The magnetization curve of the spin-(½, 1) XXZ bond-alternating chain

Each cell n ∈ ℤ has spins aₙ and bₙ of lengths ½ and 1 (ħ = 1), and

H = H₀ − h Sᶻ_total, with H₀ = Σₙ [aˣₙbˣₙ + aʸₙbʸₙ + 3 aᶻₙbᶻₙ + 0.5 (bˣₙaˣₙ₊₁ + bʸₙaʸₙ₊₁) + 1.5 bᶻₙaᶻₙ₊₁].

Bound M, the ground state's Sᶻ per cell, for h ≥ 0.

Bounds on energies, M and h are rounded outwards (lower ones down, upper ones up). Widths come from the printed bounds.

Let e(h) be the ground-state energy per cell. At h = 4, the translates of

K = 0.5 (aˣ₁bˣ₁ + aʸ₁bʸ₁) + 0.5 (aˣ₂bˣ₂ + aʸ₂bʸ₂) + 1.3 aᶻ₁bᶻ₁ + 1.7 aᶻ₂bᶻ₂ + 0.3 (bˣ₁aˣ₂ + bʸ₁aʸ₂) + 0.2 (bˣ₂aˣ₃ + bʸ₂aʸ₃) + 0.9 bᶻ₁aᶻ₂ + 0.6 bᶻ₂aᶻ₃ − 1.4 aᶻ₁ − 2.1 aᶻ₂ − 0.5 aᶻ₃ − 1.9 bᶻ₁ − 2.1 bᶻ₂

add up to H. The lowest sectors of K begin at −4.410 for total Sᶻ = ½ (18 states), −4.4533 for 3/2 (12), −4.368 for 5/2 (5) and −3.75 for 7/2 (1). So e(4) ≥ −4.454.

Below, L ≤ e comes in the same way from clusters of up to seven spins, with the best added operator that cancels between translates. These are separate certificates, which are not printed, and L(4) = −4.40457 improves on the bound from K. A matrix-product state with ⟨H₀⟩ ≤ ε and magnetization m (both rounded safely) gives e ≤ U = ε − hm, rounded up. Reversing all spins shows that M ≥ 0 for h > 0. A ground state at h is a trial state at h′, so (h′ − h)M ≤ U(h) − L(h′), and the best h′ on each side gives the last column. A cluster certificate proves M = 1.5 for h > 4.922.

h | ε | m | U | L | proved M
0 | −2.40456 | 0.5 | −2.40456 | −2.40457 | within ±0.51
0.4 | −2.40456 | 0.5 | −2.60456 | −2.60457 | 0.49997 to 0.50001
0.8 | −2.40456 | 0.5 | −2.80456 | −2.80457 | 0.49998 to 0.50001
1.2 | −2.40456 | 0.5 | −3.00456 | −3.00457 | 0.49999 to 0.50001
1.6 | −2.40456 | 0.5 | −3.20456 | −3.20457 | 0.49999 to 0.50001
2 | −2.40456 | 0.5 | −3.40456 | −3.40457 | 0.49999 to 0.50001
2.4 | −2.40456 | 0.5 | −3.60456 | −3.60457 | 0.49999 to 0.50001
2.8 | −2.40456 | 0.5 | −3.80456 | −3.80457 | 0.49999 to 0.50001
3.2 | −2.40456 | 0.5 | −4.00456 | −4.00457 | 0.49999 to 0.50002
3.6 | −2.40456 | 0.5 | −4.20456 | −4.20457 | 0.49999 to 0.50003
4 | −2.40456 | 0.5 | −4.40456 | −4.40457 | 0.499 to 0.522
4.4 | −1.667 | 0.6684 | −4.6079 | −4.6131 | 0.50 to 0.94
4.8 | 0.5414 | 1.15 | −4.9786 | −4.9834 | 0.91 to 1.43
5.2 | 2.25 | 1.5 | −5.55 | −5.55 | 1.5

The trial energy −2.40456 − 0.5h exceeds L(0) by at most 0.00001 and L(4) by at most 0.00001, so 0.5 − 0.00001/h ≤ M ≤ 0.5 + 0.00001/(4 − h) in between. For 1 ≤ h ≤ 3, this keeps M within 0.49999 to 0.50001, where 1/2 is 1/3 of saturation. The trial state at h = 0 has, averaged over n, ⟨aᶻₙ⟩ = −0.461, ⟨bᶻₙ⟩ = 0.961, ⟨aˣₙbˣₙ + aʸₙbʸₙ⟩ = −0.256, ⟨aᶻₙbᶻₙ⟩ = −0.476, ⟨bˣₙaˣₙ₊₁ + bʸₙaʸₙ₊₁⟩ = −0.095 and ⟨bᶻₙaᶻₙ₊₁⟩ = −0.448.

At h = 2, the rows 0 and 4 give (−2.40457 + 3.40456)/2 ≤ M ≤ (−3.40456 + 4.40457)/2. That interval depends on the cluster (a run of sites in the order a₁, b₁, a₂, …) as follows. The row a₁…a₃ beats the −4.454 of K on the same cluster, because K has only simple weights and no other added operator.

best of up to three clusters of each length, by the sum of both L | L(0) | L(4) | M(2) | width, as a part of saturation | time
b₁a₂b₂ | −2.419 | −4.58 | 0.492 to 0.588 | 6.4% | 0.08 s
a₁…b₂ | −2.4078 | −4.4076 | 0.4983 to 0.5016 | 0.22% | 0.1 s
a₁…a₃ | −2.4047 | −4.40468 | 0.49993 to 0.50006 | 0.0087% | 0.2 s
a₁…b₃ | −2.40464 | −4.40464 | 0.49996 to 0.50004 | 0.0053% | 0.3 s
first table (up to 7 spins) | −2.40457 | −4.40457 | 0.49999 to 0.50001 | 0.0013% | 3 s

The rounded table can't prove an exactly flat plateau, but it limits how wide one can be. A state of magnetization M has ⟨H₀⟩ ≥ L + hM for every row of the first table. To be a ground state it must lie at or below every trial energy, which is possible only between the fields listed here for chosen values of M.

M | ⟨H₀⟩ ≥ | lowest h | highest h
0 | −2.40457 | 0 | (−2.40456 + 2.40457)/0.5 ≤ 0.01
1/2 | −2.40457 | 0 | (−1.667 + 2.40457)/(0.6684 − 0.5) ≤ 4.38
1 | −0.1834 | (−0.1834 + 1.667)/(1 − 0.6684) ≥ 4.47 | (0.5414 + 0.1834)/(1.15 − 1) ≤ 4.84